Rotating before bounding: a compass model in a field on a triangle

Each site has a spin ½ with Pauli matrices X, Y, Z, and a string is a product of these. Enclose the lowest eigenvalue E₀ of
  (a) H = −3Y₁Y₂ − 3X₁X₃ − 3Z₂Z₃ − Y₁ − Y₂ − Y₃
  (b) H = −2X₁X₂ − 2Y₁Y₃ − 2Z₂Z₃ − Y₁ − Y₂ − Y₃
  (c) H = −X₁X₂ − Z₁Z₃ − Y₂Y₃ − X₁ − X₂ − X₃

Bounds, including intermediate ones, are rounded outwards (lower ones down, upper ones up). Percentages come from the rounded numbers as printed.

(a) A sum Σ aP of mutually anticommuting strings squares to Σ a², so it is at least −√(Σ a²). Splitting the terms into such groups,
  −3Y₁Y₂ − 3X₁X₃ − 3Z₂Z₃ ≥ −√(9 + 9 + 9) = −3√3
  −Y₁ − Y₂ − Y₃ ≥ −3 (term by term)
and E₀ ≥ −3 − 3√3 ≥ −8.1962.

A unitary U = exp(iθG/2) keeps the spectrum but changes this bound, so G and θ can be chosen to improve it. A string P that anticommutes with G becomes U†PU = cP + i·sPG, where c = cos θ and s = sin θ. G = Z₂X₃ with c = 0.96, s = 0.28 sends
  −3Y₁Y₂ → −2.88Y₁Y₂ + 0.84Y₁X₂X₃, −3Z₂Z₃ → −2.88Z₂Z₃ + 0.84Y₃, −Y₂ → −0.96Y₂ + 0.28X₂X₃, −Y₃ → −0.96Y₃ − 0.28Z₂Z₃
and gives H′ = −2.88Y₁Y₂ + 0.84Y₁X₂X₃ − 3X₁X₃ − 3.16Z₂Z₃ − 0.12Y₃ − Y₁ − 0.96Y₂ + 0.28X₂X₃.

Grouping again,
  −Y₁ ≥ −1
  −0.96Y₂ + 0.84Y₁X₂X₃ ≥ −1.276
  −2.88Y₁Y₂ − 3X₁X₃ − 3.16Z₂Z₃ ≥ −5.224
  0.28X₂X₃ − 0.12Y₃ ≥ −0.305
so E₀ ≥ −7.805.

For an upper bound, use the original H and take the state (unnormalized, with Z = 1 on ↑):
  −2i|↑↑↑⟩ + 2|↑↑↓⟩ + |↑↓↑⟩ + 3i|↑↓↓⟩ + 3|↓↑↑⟩ + i|↓↑↓⟩ + 2i|↓↓↑⟩ − 2|↓↓↓⟩ on sites 1, 2 and 3, with ⟨Y₁⟩ = ⟨Y₂⟩ = 8/9, ⟨Y₃⟩ = ⟨Y₁Y₂⟩ = 7/9, ⟨X₁X₃⟩ = ⟨Z₂Z₃⟩ = 4/9
This gives ⟨H⟩ = −3·(7/9) − 3·(4/9) − 3·(4/9) − 8/9 − 8/9 − 7/9 = −68/9 ≤ −7.5555.

Hence −7.805 ≤ E₀ ≤ −7.5555, a gap of 3.3% of the trial energy's depth below the spectrum's mean (at 0). Numerically (uncertified) E₀ ≈ −7.5574, so the lower bound has over 99% of the slack.

(b) Grouping the terms,
  −2X₁X₂ − 2Z₂Z₃ − 2Y₁Y₃ ≥ −√(4 + 4 + 4) = −2√3
  −Y₁ − Y₂ − Y₃ ≥ −3 (term by term)
and E₀ ≥ −3 − 2√3 ≥ −6.4642.

G = X₁Z₂ with c = 0.96, s = −0.28 sends
  −2X₁X₂ → −1.92X₁X₂ + 0.56Y₂, −2Y₁Y₃ → −1.92Y₁Y₃ + 0.56Z₁Z₂Y₃, −Y₁ → −0.96Y₁ + 0.28Z₁Z₂, −Y₂ → −0.96Y₂ − 0.28X₁X₂
and gives H′ = −2.2X₁X₂ − 0.4Y₂ − 1.92Y₁Y₃ + 0.56Z₁Z₂Y₃ − 2Z₂Z₃ − 0.96Y₁ + 0.28Z₁Z₂ − Y₃.
G = Z₂X₃ with c = 0.96, s = 0.28 sends
  −2.2X₁X₂ → −2.112X₁X₂ − 0.616X₁Y₂X₃, −0.4Y₂ → −0.384Y₂ + 0.112X₂X₃, −1.92Y₁Y₃ → −1.8432Y₁Y₃ − 0.5376Y₁Z₂Z₃, 0.56Z₁Z₂Y₃ → 0.5376Z₁Z₂Y₃ + 0.1568Z₁Z₃, −2Z₂Z₃ → −1.92Z₂Z₃ + 0.56Y₃, −Y₃ → −0.96Y₃ − 0.28Z₂Z₃
and gives H″ = −2.112X₁X₂ − 0.616X₁Y₂X₃ − 0.384Y₂ + 0.112X₂X₃ − 1.8432Y₁Y₃ − 0.5376Y₁Z₂Z₃ + 0.5376Z₁Z₂Y₃ + 0.1568Z₁Z₃ − 2.2Z₂Z₃ − 0.4Y₃ − 0.96Y₁ + 0.28Z₁Z₂.

Grouping again,
  −0.96Y₁ − 0.616X₁Y₂X₃ + 0.5376Z₁Z₂Y₃ ≥ −1.261
  −2.112X₁X₂ − 2.2Z₂Z₃ − 1.8432Y₁Y₃ ≥ −3.564
  0.28Z₁Z₂ − 0.384Y₂ − 0.5376Y₁Z₂Z₃ ≥ −0.718
  0.112X₂X₃ + 0.1568Z₁Z₃ − 0.4Y₃ ≥ −0.444
so E₀ ≥ −5.987.

For an upper bound, use the original H and take the state:
  −2i|↑↑↑⟩ + |↑↑↓⟩ + 2|↑↓↑⟩ + 3i|↑↓↓⟩ + 3|↓↑↑⟩ + 2i|↓↑↓⟩ + i|↓↓↑⟩ − 2|↓↓↓⟩ on sites 1, 2 and 3, with ⟨Y₁⟩ = ⟨Y₃⟩ = 8/9, ⟨Y₂⟩ = ⟨Y₁Y₃⟩ = 7/9, ⟨X₁X₂⟩ = ⟨Z₂Z₃⟩ = 4/9
This gives ⟨H⟩ = −2·(4/9) − 2·(7/9) − 2·(4/9) − 8/9 − 7/9 − 8/9 = −53/9 ≤ −5.8888.

Hence −5.987 ≤ E₀ ≤ −5.8888, a gap of 1.7% of the trial energy's depth below the spectrum's mean (at 0). Numerically E₀ ≈ −5.8990, so the lower bound has 90% of the slack.

(c) Grouping the terms,
  −X₃ − Z₁Z₃ − Y₂Y₃ ≥ −√(1 + 1 + 1) = −√3
  −X₁ − X₂ − X₁X₂ ≥ −3 (term by term)
and E₀ ≥ −3 − √3 ≥ −4.7321.

G = Y₁X₂Z₃ with c = 0.6, s = 0.8 sends
  −X₁X₂ → −0.6X₁X₂ + 0.8Z₁Z₃, −Z₁Z₃ → −0.6Z₁Z₃ − 0.8X₁X₂, −X₁ → −0.6X₁ + 0.8Z₁X₂Z₃, −X₃ → −0.6X₃ − 0.8Y₁X₂Y₃
and gives H′ = −1.4X₁X₂ + 0.2Z₁Z₃ − Y₂Y₃ − 0.6X₁ + 0.8Z₁X₂Z₃ − X₂ − 0.6X₃ − 0.8Y₁X₂Y₃.
G = Z₂Y₃ with c = 0.6, s = −0.8 sends
  −1.4X₁X₂ → −0.84X₁X₂ + 1.12X₁Y₂Y₃, 0.2Z₁Z₃ → 0.12Z₁Z₃ − 0.16Z₁Z₂X₃, −Y₂Y₃ → −0.6Y₂Y₃ − 0.8X₂, −X₂ → −0.6X₂ + 0.8Y₂Y₃, −0.6X₃ → −0.36X₃ − 0.48Z₂Z₃, −0.8Y₁X₂Y₃ → −0.48Y₁X₂Y₃ + 0.64Y₁Y₂
and gives H″ = −0.84X₁X₂ + 1.12X₁Y₂Y₃ + 0.12Z₁Z₃ − 0.16Z₁Z₂X₃ + 0.2Y₂Y₃ − 1.4X₂ − 0.6X₁ + 0.8Z₁X₂Z₃ − 0.36X₃ − 0.48Z₂Z₃ − 0.48Y₁X₂Y₃ + 0.64Y₁Y₂.

Grouping again,
  −0.6X₁ − 0.16Z₁Z₂X₃ − 0.48Y₁X₂Y₃ ≥ −0.785
  −1.4X₂ + 0.64Y₁Y₂ + 1.12X₁Y₂Y₃ ≥ −1.904
  −0.84X₁X₂ + 0.8Z₁X₂Z₃ − 0.48Z₂Z₃ ≥ −1.256
  −0.36X₃ + 0.12Z₁Z₃ + 0.2Y₂Y₃ ≥ −0.429
so E₀ ≥ −4.374.

For an upper bound, use the original H and take the state:
  3|↑↑↑⟩ + 3|↑↑↓⟩ + 4|↑↓↑⟩ + 2|↑↓↓⟩ + 2|↓↑↑⟩ + 4|↓↑↓⟩ + 3|↓↓↑⟩ + 3|↓↓↓⟩ on sites 1, 2 and 3, with ⟨X₁⟩ = ⟨X₂⟩ = 18/19, ⟨X₃⟩ = ⟨X₁X₂⟩ = 17/19, ⟨Z₁Z₃⟩ = ⟨Y₂Y₃⟩ = 6/19
This gives ⟨H⟩ = −17/19 − 6/19 − 6/19 − 18/19 − 18/19 − 17/19 = −82/19 ≤ −4.3157.

Hence −4.374 ≤ E₀ ≤ −4.3157, a gap of 1.4% of the trial energy's depth below the spectrum's mean (at 0). Numerically E₀ ≈ −4.3166, so the lower bound has 98% of the slack.